Is there a complete gap above band 2 of an oblique lattice with plane group p2?

An atom in the infinite continuum has H = −∇² + V with

V = −0.4 cos x + 0.4 cos y − 0.3 cos(x − y).

The coordinates are the phases bᵢ·r of the cell's reciprocal basis, so ∇² = ∂x² + 0.5∂x∂y + 1.5∂y², with energies in units of ħ²b₁²/2m. Reciprocal vectors G = (h, j) have integer entries, and |G|² = h² + 0.5hj + 1.5j². Bound Δ = min E₃(k) − max E₂(k), over the whole Brillouin zone of the primitive cell. Γ is the point k = 0.

Bounds are rounded outwards (lower ones down, upper ones up), and squared distances are rounded up. Percentages and bounds on Δ come from the printed numbers, unless marked “before rounding” or “by slope”.

Term by term V ≥ −(0.4×1 + 0.4×1 + 0.3×1) = −1.1, and subdividing the cell proves V ≥ v = −0.567. Treated as separate oscillators (uncertified), the wells give Δ ≈ 0.76.

well at (in units of π) | per primitive cell | V | curvatures κ | quanta √(2κ) | lowest level
(0.27, 0.73) | 2 | −0.567 | 0.285, 0.448 | 0.755, 0.947 | 0.284

Symmetry and time reversal leave 1/2 of the zone, a polygon with corners (3/23, −12/23), (−3/23, 12/23), (14/23, −10/23), (9/23, 10/23) and (9/23, −13/23), where |k|² ≤ 12/23. Plane waves up to a cutoff give upper bounds. On the rest H(k) ≥ d(G) = (|G| − |k|max)² − 0.567. If every d exceeds 1.5, subtracting Σ V|G⟩⟨G|V/(d − 1.5) over them (Schur) gives a lower matrix, whose levels below 1.5 are lower bounds at every k. Where a coarse search puts the edges, the two matrices give:

G² up to | waves | least d | E₂ at Γ | E₃ at (14/23, −10/23)
4.5 | 13 | (√6 − 0.722)² − 0.567 ≈ 2.4 | [0.8759, 0.8820] | [0.680, 0.693]
9 | 27 | (√12 − 0.722)² − 0.567 ≈ 7.0 | [0.880799, 0.880803] | [0.689678, 0.689749]
18 | 51 | (√19.5 − 0.722)² − 0.567 ≈ 13.1 | [0.880801, 0.880802] | [0.689693, 0.689694]

With 51 waves, the symmetry points and corners show that Δ ≤ 0.69 − 0.88 = −0.19:

k | levels for V = 0 | lower bands, roughly | E₂ | E₃
Γ | 0, 1 (×2) | −0.12 | [0.880, 0.881] | [0.943, 0.944]
(1/2, 0) | 1/4 (×2), 3/2 (×2) | 0.01 | [0.312, 0.313] | [1.403, 1.404]
(0, 1/2) | 3/8 (×2), 9/8 (×2) | 0.13 | [0.383, 0.384] | [1.038, 1.039]
(1/2, −1/2) | 1/2 (×2), 3/4 (×2) | 0.28 | [0.312, 0.313] | [0.702, 0.703]
(3/23, −12/23) | 9/23 (×2), 41/46 | 0.14 | [0.384, 0.385] | [0.871, 0.872]
(14/23, −10/23) | 12/23 (×3) | 0.24 | [0.333, 0.334] | [0.689, 0.690]

In between, use that H(k) − |k|² is affine in k. Cut the domain into six cells and freeze the two lowest states of each centre. Their top Ritz value is at least E₂ and convex in k, so the corners prove E₂ ≤ 1.190:

corners | top Ritz value there
(0, 0), (−3/23, 12/23), (9/23, 10/23) | 1.190, 0.524, 0.398
(3/23, −12/23), (0, 0), (6/23, −1/23) | 1.019, 0.978, 0.633
(3/23, −12/23), (14/23, −10/23), (6/23, −1/23) | 0.789, 0.402, 0.827
(3/23, −12/23), (14/23, −10/23), (9/23, −13/23) | 0.508, 0.430, 0.340
(6/23, −1/23), (0, 0), (9/23, 10/23) | 0.540, 0.916, 0.500
(6/23, −1/23), (14/23, −10/23), (9/23, 10/23) | 0.514, 0.583, 0.588

For E₃, cut the domain afresh, and in each cell add to the lower matrix a large multiple of the projector on the centre's two lowest states. That has rank two, so the least eigenvalue μ is still at most E₃. For any point c, μ − |k − c|² is concave in k, so its least value at the corners bounds the whole cell. With rounded entries this gives E₃ ≥ 0.206:

corners | μ there | c | squared distance to c | least difference
(0, 0), (−3/23, 12/23), (9/23, 10/23) | 0.915, 0.838, 0.588 | (0.32, 0.35) | 0.343, 0.209, 0.019 | 0.569
(3/23, −12/23), (0, 0), (6/23, −1/23) | 0.474, 0.927, 1.185 | (3/23, −12/23) | 0, 0.392, 0.392 | 0.474
(3/23, −12/23), (14/23, −10/23), (6/23, −1/23) | 0.511, 0.654, 1.045 | (0.24, −0.5) | 0.014, 0.155, 0.318 | 0.497
(3/23, −12/23), (14/23, −10/23), (9/23, −13/23) | 0.724, 0.551, 0.681 | (0.53, −0.45) | 0.182, 0.008, 0.048 | 0.542
(6/23, −1/23), (0, 0), (9/23, 10/23) | 1.306, 0.912, 0.523 | (0.34, 0.38) | 0.293, 0.397, 0.009 | 0.514
(6/23, −1/23), (14/23, −10/23), (9/23, 10/23) | 1.307, 0.482, 0.478 | (0.5, 0) | 0.066, 0.272, 0.272 | 0.206

Conversely, E₂ ≥ 0.88080121 at Γ and E₃ ≤ 0.68918966 at about (0.393, 0.423), found by the bisection below, so Δ ≤ −0.19161155. The slack is the distance to that, as a share of its size. Now bisect the worst cell repeatedly, each half keeping its parent's bound if that is better. Here the corner values and distances aren't rounded. For comparison, the last column uses only that √(E + 0.567) has slope at most 1 in k, with at least as many cells.

cells | max E₂ ≤ | min E₃ ≥ | Δ ≥ | slack | time | Δ ≥, by slope
3 + 3 | 1.526 | −0.008 | −1.534 | 701% | 13 ms | −3.448
6 + 6 | 1.190 | 0.209 | −0.981 | 412% | 33 ms | −1.845
24 + 24 | 0.907 | 0.633 | −0.274 | 43% | 0.2 s | −0.810
100 + 100 | 0.8822 | 0.6889 | −0.1933 | 0.88% | 0.8 s | −0.355
400 + 400 | 0.88080131 | 0.68918963 | −0.19161168 | 6.8×10⁻⁵% | 2.9 s | −0.238

So −0.19161168 ≤ Δ ≤ −0.19161155, and the bands overlap. Before rounding, the cutoff's uncertainty in the two levels behind the upper bound makes up 17% of this interval. Discarding the cells whose bounds rule them out puts the maximum within 0.0019 of Γ and the minimum within 0.001 of (0.393, 0.423), up to symmetry, so the overlap is indirect.

The same proof at other depths gives:

V scaled by | max E₂ | min E₃ | Δ
0.5 | [0.978, 0.979] | [0.649, 0.650] | [−0.330, −0.328]
1 | [0.88080121, 0.88080131] | [0.68918963, 0.68918966] | [−0.19161168, −0.19161155]
1.5 | [0.751, 0.752] | [0.649, 0.650] | [−0.103, −0.101]
2 | [0.596, 0.597] | [0.582, 0.583] | [−0.015, −0.013]